The monomer–dimer gas on a three-dimensional net with coordination 7

The infinite net has sites A and B in each cell (r₁,r₂,r₃). The bonds are A–B, A–B(1,0,0), A–B(0,1,0), A–B(0,0,−1), A–B(1,1,0), A–B(1,0,−1), A–B(0,1,−1) and their translates, where a bare letter means cell 0. Dimers cover bonds, no two sharing a site, with activity z = 1. Bound the pressure p = lim (ln Z)/N per site.

Bounds are rounded outwards (lower ones down, upper ones up), and the gaps between them come from the printed numbers.

By Heilmann–Lieb the matching polynomial's roots are real, with squares x ≤ 4(7 − 1) = 24. So p is the mean of g(x) = ½ ln(1 + x), whose derivatives alternate in sign. By Godsil, ⟨xᵏ⟩ counts closed walks of length 2k on the tree of self-avoiding paths.

From any site, the paths of 1, 2, … steps number 7, 42, 252, 1464, 8544, and the closed walks of 2, 4, … steps 7, 7² + 7×6 = 91, 7³ + 2×7×42 + 7×6² + 252 = 1435, then 24907 and 457867.
With twelve rings of 4 bonds per cell, the mean first departs from that on the tree of all non-reversing paths at k = 4: 24955 − 8×12/2 = 24907.

For k = 0, 1, …, the moments mₖ = ⟨xᵏ⟩ begin 1, 7, 91, 1435, 24907, 457867, 8745085, 171644515. The means of (24 − x)xᵏ begin 17, 77, 749, 9533, 139901, 2243723.

A Gauss, Radau or Lobatto rule replaces the spectrum by a few weighted nodes with the same moments up to order K, fixing none, one or both ends of x's range as nodes. The others are the roots of a polynomial that is orthogonal under the weight which vanishes at those ends. The rule integrates a Hermite interpolant of g, whose remainder has one sign, so rules with a node at 0 give lower bounds and the others upper bounds.
K = 1: Lobatto gives (17/24) g(0) + (7/24) g(24), so p ≥ 0.469.
   Gauss gives g(7), so p ≤ 1.040.
K = 2: Radau gives (6/13) g(0) + (7/13) g(13), so p ≥ 0.710.
   Radau gives (289/331) g(77/17) + (42/331) g(24) ≈ 0.747 + 0.204, so p ≤ 0.951.
K = 3: Lobatto gives (81/214) g(0) + 0.5546 g(107/11) + (21/314) g(24) ≈ 0 + 0.6580 + 0.1076, so p ≥ 0.765.
   Gauss, from the roots of x² − 19x + 42, gives 0.67995 g((19 − √193)/2) + 0.32005 g((19 + √193)/2) ≈ 0.431 + 0.458, so p ≤ 0.889.
K = 4: Radau, from the roots of 21x² − 521x + 2468, gives (183/617) g(0) + 0.4948 g(6.375) + 0.2086 g(18.43) ≈ 0 + 0.494 + 0.309, so p ≥ 0.803.
   Radau, from the roots of 567x² − 8699x + 14420, gives 0.59340 g(1.8907) + 0.36785 g(13.452) + 0.03875 g(24) ≈ 0.3149 + 0.4912 + 0.0624, so p ≤ 0.869.
K = 5: Lobatto, from the roots of 721x² − 15134x + 57949, gives 0.2587 g(0) + 0.4597 g(5.038) + 0.2577 g(15.95) + 0.02389 g(24) ≈ 0 + 0.413 + 0.365 + 0.038, so p ≥ 0.816.
   Gauss, from the roots of 427x³ − 13097x² + 97746x − 105140, gives 0.4932 g(1.289) + 0.3620 g(9.711) + 0.1448 g(19.67) ≈ 0.2042 + 0.4292 + 0.2193, so p ≤ 0.853.
K = 6: Radau, from the roots of 210280x³ − 7663313x² + 78244173x − 194401364, gives 0.2176 g(0) + 0.4042 g(3.672) + 0.2723 g(12.29) + 0.1059 g(20.48) ≈ 0 + 0.312 + 0.352 + 0.162, so p ≥ 0.826.
   Radau, from the roots of 1199480x³ − 32109667x² + 202761279x − 176301220, gives 0.4426 g(1.032) + 0.3542 g(8.061) + 0.1880 g(17.68) + 0.01524 g(24) ≈ 0.157 + 0.390 + 0.275 + 0.025, so p ≤ 0.847.

Gaps are relative to the last row's midpoint, p ≈ 0.836, and K = 9 is skipped.
K | p ≥ | p ≤ | gap/p
6 | 0.826 | 0.847 | 2.5%
7 | 0.829 | 0.842 | 1.6%
8 | 0.8328 | 0.8400 | 0.86%
10 | 0.8350 | 0.8377 | 0.32%
These rules and 10 exact moments took 2 s. The Mayer series begins 7/2 − 91/4 + 1435/6 − 24907/8 ≈ −2893, with growing terms. At K = 8, knowing only x ≤ 48 gives p ≤ 0.8411, and having no ceiling p ≤ 0.8419, which multiply the gap by 1.2 and 1.3.

The covered share of the sites is ρ = ⟨zx/(1 + zx)⟩. Its derivatives in x alternate too, and the rules without the top node are Padé approximants. These are the first few.
ρ ≤ 7z/(1 + 7z) = 0.8750
ρ ≥ 7z/(1 + 13z) = 0.5000
ρ ≤ (7z + 42z²)/(1 + 19z + 42z²) ≤ 0.7904
ρ ≥ (147z + 1736z²)/(21 + 521z + 2468z²) ≥ 0.6255
ρ ≤ (2989z + 52822z² + 105140z³)/(427 + 13097z + 97746z² + 105140z³) ≤ 0.7438
K = 10 gives 0.696 ≤ ρ ≤ 0.708. The Bethe approximation, which ignores rings, gives p ≈ 0.8352, and that is not excluded by the bounds. As z → ∞, the upper rule for ½⟨ln x⟩ puts the entropy of close-packed dimers at most 0.6167 per site, where the Brègman–Kahn–Lovász bound ln(7!)/14 is 0.6090.